A ring of 17 squares around 1/3 of a flux quantum

· · A B C ·
· · D E F ·
· · G ○ H ·
· I J ○ K L
M N O P Q ·

A flux f = 1/3 threads the hole ○, and the lettered unit squares are field-free, with Neumann walls. Bound the lowest eigenvalue λ₁ of the continuum magnetic Laplacian.

Bounds, including those on the difference between two levels, are rounded outwards (lower ones down, upper ones up). Gaps and that difference come from the printed bounds.

For an upper bound, let ψ have constant modulus, and let its phase change only across the strips from the hole to the outside: G, H and P of length 1; BE, IJ and KL of length 2. They add like resistors, to Σ1/length = 9/2, so λ₁ ≤ (2π/3)²/(17×9/2) ≤ 0.0574.

From below, split ψ into its means on the squares and a remainder, which costs at least π². That gives 1/λ₁ ≤ 1/a + 1/π², where a is the lowest level of the squares' graph Laplacian, with the phase 2π/3 on OP. Less 0.0276, that matrix has these Gaussian pivots:

square | neighbours | diagonal | pivot
A | B D | 1.9724 | 1.972
B | A C E | 2.9724 | 2.465
C | B F | 1.9724 | 1.567
D | A E G | 2.9724 | 2.334
E | B D F | 2.9724 | 1.783
F | C E H | 2.9724 | 1.335
G | D J | 1.9724 | 1.223
H | F K | 1.9724 | 1.127
I | J N | 1.9724 | 1.972
J | G I O | 2.9724 | 1.578
K | H L Q | 2.9724 | 2.046
L | K | 0.9724 | 0.484
M | N | 0.9724 | 0.972
N | I M O | 2.9724 | 1.268
O | J N P | 2.9724 | 0.911
P | O Q | 1.9724 | 0.875
Q | K P | 1.9724 | 0.00013

All 17 are positive, so a > 0.0276 and λ₁ ≥ 0.0275. On Crouzeix–Raviart triangles of diameter h:

h | edges | Liu's bound | linear Ritz | gap/Ritz | time
1 | 116 | 0.0299 | 0.0381 | 22% | 20 ms
1/2 | 436 | 0.0320 | 0.0354 | 9.6% | 30 ms
1/4 | 1688 | 0.0329 | 0.0343 | 4.1% | 40 ms
1/8 | 6640 | 0.03335 | 0.03387 | 1.5% | 0.2 s

Given Liu's bound on a higher level, Lehmann–Goerisch with quartic elements encloses two.

f | graph bound | given | λ₁ | λ₂ | strips' bound
1/16 | 0.000996 | λ₃ ≥ 0.325 | 0.001215 to 0.001216 | 0.2062 to 0.2063 | π²/4896 ≤ 0.00202
1/8 | 0.00397 | λ₃ ≥ 0.335 | 0.004849 to 0.004851 | 0.1929 to 0.1930 | π²/1224 ≤ 0.00807
1/4 | 0.0156 | λ₃ ≥ 0.36 | 0.01917 to 0.01918 | 0.1550 to 0.1551 | π²/306 ≤ 0.0323
1/3 | 0.0275 | λ₃ ≥ 0.374 | 0.03360 to 0.03361 | 0.1277 to 0.1278 | 8π²/1377 ≤ 0.0574
3/8 | 0.0343 | λ₃ ≥ 0.379 | 0.04208 to 0.04209 | 0.1144 to 0.1146 | π²/136 ≤ 0.0726
7/16 | 0.0455 | λ₃ ≥ 0.384 | 0.05571 to 0.05572 | 0.09615 to 0.09617 | 49π²/4896 ≤ 0.0988
1/2 | 0.0532 | λ₃ ≥ 0.386 | 0.06503 to 0.06505 | 0.08523 to 0.08524 | 2π²/153 ≤ 0.130

At f = 1/2 they avoid crossing by 0.0201 to 0.0203, and the lower quartic state has these probabilities, in percent and uncertified:

  ·   · 9.2 8.4 7.6   ·
  ·   · 9.0 7.6 5.7   ·
  ·   · 8.6   ○ 2.2   ·
  · 8.3 7.5   ○ 0.2 0.2
9.1 8.1 5.8 2.2 0.3   ·